Temple and Lehmann bounds for a Coulomb-plus-logarithmic potential for charmonium in the s wave

In the continuum in three dimensions, H = −0.625∇² + V(r), in GeV and GeV⁻¹, for two quarks of mass 1.6, with V(r) = −0.1/r + 0.6 ln r. Bound the lowest level E with ℓ = 0, using N-term polynomials in r times r e^(−0.7r) or in r² times r e^(−0.175r²) as reduced radial functions. Errors are relative to the kinetic energy.

Bounds are rounded outwards (lower ones down, upper ones up), and Temple's parameter ρ is rounded down. Errors and the gap come from the printed numbers.

Temple's bound, E ≥ ⟨H⟩ − σ²/(ρ − ⟨H⟩) with σ² = ⟨H²⟩ − ⟨H⟩², follows from (H − E)(H − ρ) ≥ 0. It needs a ρ above ⟨H⟩ and no higher than the rest of this sector's spectrum. Interval arithmetic shows V ≥ 1.2182 − 1.78125/r. That Coulomb potential, a constant plus 0.625[−b/r] with b = 2.85, adds 0.625[−b²/(2n + 2)²] to that constant for n nodes. It therefore has its second level at 1.2182 + 0.625[−(2.85/4)²] ≈ 0.9009, so take ρ = 0.9. For reference, node counting gives 0.569144304 < E < 0.569144305, with a kinetic energy near 0.336. The tables give the N-term Ritz upper bound, that state's variance and Temple bound, and Lehmann's lower bound. Brackets give errors from the middle of the node count's interval.

For u = r e^(−0.7r), Hu/u = 0.775/r − 0.30625 + 0.6 ln r. ⟨1/r⟩ = 0.7 and ⟨ln r⟩ ≈ 0.586312, so ⟨H⟩ ≈ 0.588037. The square is 0.600625/r² − 0.4746875/r + 0.0937890625 + 0.36 ln²(r) + 0.93 ln(r)/r − 0.3675 ln r, so ⟨H²⟩ ≈ 0.58861 − 0.33228 + 0.09379 + 0.26593 + 0.05619 − 0.21547 ≈ 0.4568 and σ² ≈ 0.1110. Temple subtracts 0.1110/0.3120 ≈ 0.3558.
With u normalized and ru added, the matrices of 1, H and H² are S ≈ [[1, 2.14286], [2.14286, 6.12245]], H ≈ [[0.588037, 1.30115], [1.30115, 4.70737]] and G ≈ [[0.45677, 0.626972], [0.626972, 4.43438]]. From the unrounded entries, Ritz's equation is λ² − 1.78441λ + 0.702408 ≈ 0. Lehmann's bound, the best Temple bound in the span, is the root below ρ of det(G − ρH − λ(H − ρS)), here λ² − 4.79201λ + 2.16711 ≈ 0.
N | Ritz | its σ² | its Temple bound | Lehmann
1 | 0.589 (5.9%) | 0.111 | 0.232 (100%) | 0.232 (100%)
2 | 0.5863 (5.1%) | 0.150 | 0.108 (137%) | 0.505 (19%)
3 | 0.5747 (1.7%) | 0.0407 | 0.449 (36%) | 0.550 (5.7%)
4 | 0.56976 (0.18%) | 0.00427 | 0.556 (3.9%) | 0.5664 (0.82%)
6 | 0.5691490 (0.0014%) | 0.0000507 | 0.56899 (0.046%) | 0.56899 (0.046%)
8 | 0.56914495 (0.00019%) | 0.0001045 | 0.56882 (0.097%) | 0.56899 (0.046%)
At N = 8 (0.3 s), the Ritz state's innermost 1% of probability carries 98% of σ², and its outermost 1% carries under 1%. The node count's ρ = 1.085 would take Lehmann's bound to 0.569066 (0.023%).

For u = r e^(−0.175r²), Hu/u = −0.1/r + 0.65625 − 0.0765625r² + 0.6 ln r. ⟨1/r⟩ = √35/(5√π) ≈ 0.667558, ⟨r²⟩ = 30/7 ≈ 4.28571 and ⟨ln r⟩ ≈ 0.543156, so ⟨H⟩ ≈ 0.587263. The square is 0.01/r² − 0.13125/r + 0.4306640625 + 0.0153125r − 0.10048828125r² + 0.00586181640625r⁴ + 0.36 ln²(r) − 0.12 ln(r)/r + 0.7875 ln r − 0.091875r² ln r, so ⟨H²⟩ ≈ 0.00700 − 0.08762 + 0.43066 + 0.02921 − 0.43066 + 0.17944 + 0.19034 − 0.01893 + 0.42774 − 0.34512 ≈ 0.38206 and σ² ≈ 0.03718. Temple subtracts 0.03718/0.3127 ≈ 0.1189.
Adding r²u gives S ≈ [[1, 4.28571], [4.28571, 30.6122]], H ≈ [[0.587263, 2.53185], [2.53185, 26.0484]] and G ≈ [[0.382059, 1.64007], [1.64007, 26.8049]]. From the unrounded entries, Ritz's equation is λ² − 1.82315λ + 0.725773 ≈ 0. Lehmann's is λ² − 1.96174λ + 0.699700 ≈ 0.
N | Ritz | its σ² | its Temple bound | Lehmann
1 | 0.588 (5.6%) | 0.0372 | 0.468 (30%) | 0.468 (30%)
2 | 0.588 (5.6%) | 0.0373 | 0.468 (30%) | 0.468 (30%)
3 | 0.5736 (1.3%) | 0.0205 | 0.510 (18%) | 0.518 (15%)
4 | 0.5728 (1.1%) | 0.0186 | 0.515 (16%) | 0.521 (14%)
6 | 0.5706 (0.43%) | 0.01236 | 0.533 (11%) | 0.536 (9.9%)
8 | 0.56992 (0.23%) | 0.00925 | 0.541 (8.4%) | 0.544 (7.5%)
At N = 8 (0.7 s), the Ritz state's innermost 1% of probability carries 65% of σ², and its outermost 1% carries 3%.

With ρ = 0.9, the tables give at best 0.56899 ≤ E ≤ 0.56914495, a gap of 0.046%.